Concavity between exact solutions for a sextic potential in two dimensions

(a) A particle in two dimensions has H = −∇² + V with V = r⁶/4 − 2r⁴ − 5r²/3 (ħ²/2m = 1). E₀ is its lowest energy with angular momentum ℓ = 1. Enclose E₀ using nearby potentials whose lowest states are known in closed form.
(b) As in (a), with V = r⁶/4 − 3r⁴ + 10r²/3.

Bounds, including those on roots, are rounded outwards (lower ones down, upper ones up). Gaps and percentages come from the rounded numbers as printed.

(a) Writing ψ = re^(iθ)f(r) makes f a radial function in 4 dimensions, with ∇²f = f″ + 3f′/r and weight r³.

Let λ be the coefficient of r² in V, here −5/3. The lowest level E(λ) is a minimum of linear functions, so it is concave. With φ = e^(r² − r⁴/8),
  Hφ = [(λ − 1)r² − 8]φ
  H(r²φ) = [(λ + 1)r⁴ − 16r² − 8]φ
  H(r⁴φ) = [(λ + 3)r⁶ − 24r⁴ − 24r²]φ
  H(r⁶φ) = [(λ + 5)r⁸ − 32r⁶ − 48r⁴]φ
At λ = 1 − 2N, H keeps polynomials of degree N in r², times φ. The N + 1 eigenfunctions so found have at most N nodes, so they are the lowest.

N = 0, λ = 1: E = −8.

N = 1, λ = −1: the matrix [[−8, −8], [−2, −16]] has the characteristic polynomial E² + 24E + 112, with lowest root −12 − 4√2, between −17.6569 and −17.6568.

N = 2, λ = −3: the matrix [[−8, −8, 0], [−4, −16, −24], [0, −2, −24]] has the characteristic polynomial E³ + 48E² + 624E + 1920, with lowest root between −28.422 and −28.4219.

N = 3, λ = −5: the matrix [[−8, −8, 0, 0], [−6, −16, −24, 0], [0, −4, −24, −48], [0, 0, −2, −32]] has the characteristic polynomial E⁴ + 80E³ + 2000E² + 16768E + 29184, with lowest root between −40.0996 and −40.0995.

The chord from N = 1 to 2 lies under the curve, so E₀ ≥ (2/3)(−17.6569) + (1/3)(−28.422) ≥ −21.2453. The chord from N = 3 to 2, continued, lies over it: E₀ ≤ (5/3)(−28.4219) − (2/3)(−40.0996) ≤ −20.6367. The chord from N = 0 to 1, continued, lies over it: E₀ ≤ (4/3)(−17.6568) − (1/3)(−8) ≤ −20.8757.

A rough trial state does no better. Take f = φ = r¹⁷ e^(−7r²/4), so that f′/φ = 17/r − 7r/2. Averaging over the normalized φ², ⟨rⁿ⁺²⟩/⟨rⁿ⟩ = (n + 38)/7, so ⟨1/r²⟩ = 7/36, ⟨r²⟩ = 38/7, ⟨r⁴⟩ = 1520/49 and ⟨r⁶⟩ = 9120/49. Then
  kinetic = ⟨49r²/4 − 119 + 289/r²⟩ = 133/2 − 119 + 2023/36 = 133/36
  potential = ⟨r⁶/4 − 2r⁴ − 5r²/3⟩ = 2280/49 − 3040/49 − 190/21 = −3610/147
and E₀ ≤ 133/36 − 3610/147 = −36803/1764 < −20.8633.

So −21.2453 ≤ E₀ ≤ −20.8757, a gap of 5.2% of the height above the bottom of the well (7.05). Numerically (uncertified) E₀ ≈ −21.13414. On the same scale the lower bound misses it by 1.6%, and the upper bounds −20.6367, −20.8757 and −20.8633 by 7.1%, 3.7% and 3.8%.

(b) Let λ be the coefficient of r² in V, here 10/3. With φ = e^(3r²/2 − r⁴/8),
  Hφ = [(λ − 6)r² − 12]φ
  H(r²φ) = [(λ − 4)r⁴ − 24r² − 8]φ
  H(r⁴φ) = [(λ − 2)r⁶ − 36r⁴ − 24r²]φ
  H(r⁶φ) = [λr⁸ − 48r⁶ − 48r⁴]φ
At λ = 6 − 2N, H keeps polynomials of degree N in r², times φ.

N = 0, λ = 6: E = −12.

N = 1, λ = 4: the matrix [[−12, −8], [−2, −24]] has the characteristic polynomial E² + 36E + 272, with lowest root −18 − 2√13, between −25.2112 and −25.2111.

N = 2, λ = 2: the matrix [[−12, −8, 0], [−4, −24, −24], [0, −2, −36]] has the characteristic polynomial E³ + 72E² + 1504E + 8640, with lowest root between −39.3781 and −39.378.

N = 3, λ = 0: the matrix [[−12, −8, 0, 0], [−6, −24, −24, 0], [0, −4, −36, −48], [0, 0, −2, −48]] has the characteristic polynomial E⁴ + 120E³ + 4800E² + 73152E + 336384, with lowest root between −54.3655 and −54.3654.

The chord from N = 1 to 2 lies under the curve, so E₀ ≥ (2/3)(−25.2112) + (1/3)(−39.3781) ≥ −29.9335. The chord from N = 3 to 2, continued, lies over it: E₀ ≤ (5/3)(−39.378) − (2/3)(−54.3655) ≤ −29.3863. The chord from N = 0 to 1, continued, lies over it: E₀ ≤ (4/3)(−25.2111) − (1/3)(−12) ≤ −29.6148.

A rough trial state does no better. Take f = φ = r²⁶ e^(−2r²), so that f′/φ = 26/r − 4r. Averaging over the normalized φ², ⟨rⁿ⁺²⟩/⟨rⁿ⟩ = (n + 56)/8, so ⟨1/r²⟩ = 4/27, ⟨r²⟩ = 7, ⟨r⁴⟩ = 203/4 and ⟨r⁶⟩ = 3045/8. Then
  kinetic = ⟨16r² − 208 + 676/r²⟩ = 112 − 208 + 2704/27 = 112/27
  potential = ⟨r⁶/4 − 3r⁴ + 10r²/3⟩ = 3045/32 − 609/4 + 70/3 = −3241/96
and E₀ ≤ 112/27 − 3241/96 = −25585/864 < −29.6122.

So −29.9335 ≤ E₀ ≤ −29.6148, a gap of 3.8% of the height above the bottom of the well (8.47). Numerically (uncertified) E₀ ≈ −29.83526. On the same scale the lower bound misses it by 1.2%, and the upper bounds −29.3863, −29.6148 and −29.6122 by 5.3%, 2.6% and 2.6%.